Dicke model of 5 + 10 qubits with a direct dipole coupling

Qubits with Pauli matrices X, Y, Z form groups of N = 5 and 10, and Σₛ sums over group s. They couple to an untruncated mode through q = a + a† and yₛ = ΣₛXᵢ/√Nₛ. In units of a's quantum,
H = a†a + 0.25Σ₁Zᵢ + Σ₂Zᵢ + 0.25qy₁ + 0.3qy₂ + 0.25y₁y₂.
Enclose the ground energy E over all spin sectors, and ⟨q²⟩.

Bounds and percentage ranges are rounded outwards (lower ends down, upper ends up), and product states' energies are rounded up. Gaps and percentage errors come from the printed numbers.

With |A|² = A†A, a†a = |a − a†|²/4 + q²/4 − 1/2, so the commuting coordinates x = (q, y₁, y₂) have the potential xᵀKx/4, with K = [1, 0.5, 0.6; 0.5, 0, 0.5; 0.6, 0.5, 0]. The qubits' splittings are Δ = 0.5, 2. If each group were an oscillator (Holstein–Primakoff), the squared frequencies would be the eigenvalues of diag(1, 0.5, 2)(K + diag(0, 0.5, 2)), so z³ − 5.25z² + 4.155z − 0.37 = 0 and z ≈ 0.102, 0.843, 4.30. The unrounded roots estimate E as (Σ√z − 3.5)/2 − 11.25 ≈ −11.34382. A product state with ⟨X⟩ = 0, 0, and each mode in its best Gaussian state, gives E ≤ −11.25000. Ritz's method on 2046 permutation-symmetric states about it gives E ≤ −11.33992, a gain of C ≈ 0.0899.

From below, subtract |A|²/4 for one operator A on each mode and each qubit, as if the ground state were a Gaussian in x.
For a: A = (a − a†) + 0.935q + 0.315y₁ + 0.197y₂. Its commutator leaves (0.935 − 1)/2 = −0.0325.
For a qubit of group 1: A = −icY + 0.739(X − y₁/√5) + (0.216q + 0.616y₁ + 0.125y₂)/√5. Its own X has the weight 0.739 + (0.616 − 0.739)/5 = 0.7144, so c = 0.5/0.7144 ≈ 0.69989 makes the commutator supply 0.25Z. In the sum over the group, Σ(X − y/√N)² = N − y² and its cross terms cancel, so the group costs 5(c² + 0.739²)/4 ≤ 1.29496.
For a qubit of group 2: A = −icY + 1.419(X − y₂/√10) + (0.277q + 0.257y₁ + 1.398y₂)/√10. Its own X has the weight 1.419 + (1.398 − 1.419)/10 = 1.4169, so c = 2/1.4169 ≈ 1.4115322, and the cost is 10(c² + 1.419²)/4 ≤ 10.01497.
Let W's rows be the linear forms in x that end each A. What is left of K is
K + diag(0, 0.739², 1.419²) − WᵀW = [0.00239, 0.00123, 0.001559; 0.00123, 0.001391, 0.001659; 0.001559, 0.001659, 0.004723].
That is positive semidefinite, with the nonzero pivots 0.0024, 7.6e-4, 0.0027, so E ≥ −0.0325 − 1.29496 − 10.01497 = −11.34243.

With more digits, and with parts of W left out:
restriction | lower bound | gap/C | time
no x in the mode's A (adiabatic) | −11.777 | 4.9 | 10 ms
W diagonal | −11.723 | 4.3 | 10 ms
no q in the qubits' A | −11.421 | 0.90 | 10 ms
no y in the mode's A | −11.414 | 0.82 | 10 ms
no restriction | −11.34048 | 0.0062 | 10 ms
The oscillator estimate is too low by 3.7% to 4.4% of C.

Re-optimized squares give H + 0.01q² ≥ −11.32828 and H − 0.01q² ≥ −11.35309. Subtracting E ≤ −11.33992 and dividing shows 1.164 ≤ ⟨q²⟩ ≤ 1.317 in the ground state, where a's vacuum has 1.

With one thing changed, and C taken afresh in each row:
change | product state's ⟨X⟩ | its energy | oscillator estimate | E | gap/C
mode–qubit couplings × 0.25 | 0, 0 | −11.250000 | −11.280612 | [−11.280034, −11.279949] | 0.0028
× 0.5 | 0, 0 | −11.25000 | −11.29158 | [−11.29075, −11.29062] | 0.0032
× 0.75 | 0, 0 | −11.25000 | −11.31144 | [−11.30996, −11.30972] | 0.0040
× 1.5 | 0.527, 0.055 | −11.266 | unstable | [−11.483, −11.472] | 0.053
× 2 | 0.946, 0.52 | −12.256 | unstable | [−12.465, −12.366] | 0.90
each N × 4 | 0, 0 | −45.00000 | −45.09382 | [−45.09288, −45.09267] | 0.0023
each N × 20 | 0, 0 | −225.000000 | −225.093817 | [−225.093625, −225.093575] | 5.3e-4